Josephson array at offset charge 1/4 on the star lattice: moment bootstrap

On the infinite star lattice (the 3.12.12 tiling, whose triangles are joined by link bonds), each site has a phase θ and an integer charge n = −i∂/∂θ. A site has 2 triangle bonds and 1 link bond. With ν = n − 1/4 and θ_ij = θ_i − θ_j,
H = ½ Σ ν_i² − 0.1 Σ_triangle cos θ_ij − 0.05 Σ_link cos θ_ij.
Bound the ground-state energy per site, e.

Bounds and proved ranges are rounded outwards (lower ends down, upper ends up). Gaps come from the rounded bounds.

A first lower bound is an uncertainty relation. Let C + iS = 0.1 Σ_triangle exp i(θ − θ_j) + 0.05 exp i(θ − θ_link) around a site, so that C² + S² ≤ 1/16. For A = ν − i(0.9)S, A†A ≥ 0 reads ν² ≥ 0.9C − 0.81S². A site's energy is at least ½ν² − ½C ≥ 0.405C² − 0.05C − 0.0253125, so e ≥ −0.027. Using instead ν² ≥ 1/16 and C ≤ 1/4 gives −3/32.

Trial states give the upper bounds 1/32 from mean-field theory, which has n = 0; 0.02578 from a product of clusters of 3 sites. A pair gas starts from n = 0 everywhere, with energy 0.03125. Exciting a bond to the normalized first-order correction to its two sites costs Δ = 1, with matrix element τ = 0.05√2 and 0.03536 on triangle and link bonds. Let ψ be the square root of a distribution that excites disjoint bonds with weight y² each, y = 0.07 and 0.035. As ψ ≥ 0 and no off-diagonal element of H is positive, other hops can be dropped, and a bond that is excited with probability w adds at most w(Δ − 2τ/y). The monomer–dimer recursion gives w ≥ 0.004817 and 0.001200. With 1 and 1/2 bonds per site that adds at most −0.00552, so e ≤ 0.02573.

The bootstrap works with the moments of a large periodic lattice's ground state, which stays a ground state when averaged over the space group, complex conjugation and the global phase. Let 1 be a neighbour of site 0 across a triangle bond and 2 be a neighbour across a link bond, with a prime for another such neighbour, and average over the choices. Products are Weyl-ordered. Then
e = ½⟨ν²⟩ − 0.1⟨cos(θ₀ − θ₁)⟩ − 0.025⟨cos(θ₀ − θ₂)⟩.
Minimizing this under constraints that the ground state obeys gives a lower bound. For any operators O, the matrix ⟨O†O′⟩ is positive (positivity), and ⟨[H, O]⟩ = 0 (stationarity). As no O can lower the energy, the matrix G(O, O′) = ½⟨O†[H, O′] + O′†[H, O]⟩ is positive too (stability). For example,
⟨[H, ν₀ exp i(θ₀ − θ₁)]⟩ = −0.05 − 0.05⟨cos(θ₁ − θ₁′)⟩ − 0.025⟨cos(θ₁ − θ₂)⟩ − ⟨ν₀ν₁ cos(θ₀ − θ₁)⟩ + ⟨ν₀² cos(θ₀ − θ₁)⟩ + 0.05⟨cos(2θ₀ − 2θ₁)⟩ + 0.05⟨cos(2θ₀ − θ₁ − θ₁′)⟩ + 0.025⟨cos(2θ₀ − θ₁ − θ₂)⟩ = 0
⟨[H, ν₀ exp i(θ₀ − θ₂)]⟩ = −0.025 − 0.1⟨cos(θ₁ − θ₂)⟩ − ⟨ν₀ν₂ cos(θ₀ − θ₂)⟩ + ⟨ν₀² cos(θ₀ − θ₂)⟩ + 0.025⟨cos(2θ₀ − 2θ₂)⟩ + 0.1⟨cos(2θ₀ − θ₁ − θ₂)⟩ = 0
G(exp(iθ), exp(iθ)) = 1/2 + ⟨ν⟩
G(exp(−iθ), exp(−iθ)) = 1/2 − ⟨ν⟩
G(exp i(θ₀ − θ₁), exp i(θ₀ − θ₁)) = 1

The first rung is positivity for the operators 1, ν₀, and ν_j and exp ±iθ_0j for the 3 neighbours j of site 0. Later rungs add stationarity and stability, which grow with the moments in use, and these groups of operators (not counting any that the first rung has):
phases (22 operators): exp iθ within four steps
far (34 operators): ν and exp iθ_ij on bonds with an end within two steps
two-step (14 operators): exp iθ_ik for two-step paths ijk that contain site 0
doubles (24 operators): exp 2iθ_ij on bonds at site 0, and exp ±i(θ_ji + θ_jk) for paths ijk that contain site 0
kicks (40 operators): exp iθ_i times 1, ν_i, ν_j or exp iθ_ij, and adjoints, on the same bonds
currents (12 operators): ν_i exp ±iθ_ij there
integers: ⟨O†N(N − 1)O′⟩ is positive for phase factors O, as N = n₀ or n₀ + n_j is a whole number
Each dual certificate is checked in interval arithmetic. Its residual is controlled by a priori bounds from ⟨ν²⟩ ≤ 0.32, which holds because e is at most the energy of n = 0.

Each row keeps the earlier constraints. Where there was a choice, the first column shows the gap that each candidate would leave, and the best was taken. Gaps to 0.02573 are relative to the best trial state's gain over the state n = 0, which is 1/32 − 0.02573 = 0.00552.
gap if added | added | moments | largest matrix | e ≥ | gap | seconds (other candidates excluded)
– | first rung | 17 | 11 | −0.01631 | 762% | 0.02
phases 762%, far 735%, two-step 711%, doubles 628%, kicks 600%, currents 601%, integers 210%, stationarity 762%, stability 762% | integers | 70 | 11 | 0.01413 | 210% | 0.03
phases 196%, far 178%, two-step 135%, doubles 145%, kicks 42%, currents 39%, stationarity 155%, stability 210% | currents | 75 | 23 | 0.02358 | 39% | 0.03
phases 38%, far 35%, two-step 28%, doubles 26%, kicks 37%, stationarity 36%, stability 39% | doubles | 183 | 47 | 0.02431 | 26% | 0.08
phases 26%, far 24%, two-step 18%, kicks 26%, stationarity 22%, stability 26% | two-step | 313 | 61 | 0.02473 | 18% | 0.1
phases 18%, far 18%, kicks 18%, stationarity 16%, stability 18% | stationarity | 313 | 61 | 0.02485 | 16% | 0.2
phases 16%, far 16%, kicks 16%, stability 16% | far | 563 | 93 | 0.02487 | 16% | 0.6
phases 16%, kicks 16%, stability 16% | phases | 583 | 93 | 0.02487 | 16% | 0.7
kicks 16%, stability 16% | kicks | 635 | 93 | 0.02487 | 16% | 0.7
– | stability | 793 | 93 | 0.02487 | 16% | 0.9
The last rung has 80 stationarity equations. Its gap is 580% without integers, 29% without currents, 22% without doubles, 19% without two-step, 18% without stationarity and still 16% without any one of far, phases, kicks or stability.

Some optimal moments of the first and last rungs follow. They are uncertified, and quantities at an optimum use their unrounded values. Extremizing a moment on the last rung, with the energy held below the best trial state's, proves a range for it. A dash marks a first-rung moment that isn't in e.
moment | first rung | last rung | proved range
⟨ν⟩ | – | −0.249 | −0.253 to −0.237
⟨ν²⟩ | 0.032 | 0.078 | 0.074 to 0.085
⟨cos(θ₀ − θ₁)⟩ | 0.251 | 0.123 | 0.105 to 0.145
⟨cos(θ₀ − θ₂)⟩ | 0.278 | 0.065 | 0.028 to 0.101
⟨ν₀ν₁⟩ | – | 0.0555 | 0.0484 to 0.0582
⟨cos(2θ₀ − 2θ₁)⟩ | – | 0.001 | −0.005 to 0.014
The bounds leave open whether the mean charge ⟨n⟩ = ⟨ν⟩ + 1/4 is exactly 0. In all, 0.02487 ≤ e ≤ 0.02573. Fitted to the last rung's moments, the operator A ≈ ν₀ + 0.25 − 0.11i Σ_triangle sin θ_0j − 0.056i Σ_link sin θ_0j + 0.0056i Σ_triangle sin 2θ_0j + 0.0035i Σ_link sin 2θ_0j has ⟨A†A⟩ = 0.00031 before rounding, against 0.078 for its first term alone, so its square is a nearly tight constraint.

With integers, currents, doubles, two-step and stationarity added, at other Josephson couplings:
factor | e ≥ | trial state's e | ⟨ν⟩
1/4 | 0.0308898 | 0.0308990 | −0.25004 to −0.24995
1/2 | 0.029768 | 0.029851 | −0.25031 to −0.24939
2 | −0.004 | 0.008 | −0.28 to 0.04
4 | −0.125 | −0.096 | −0.27 to 0.21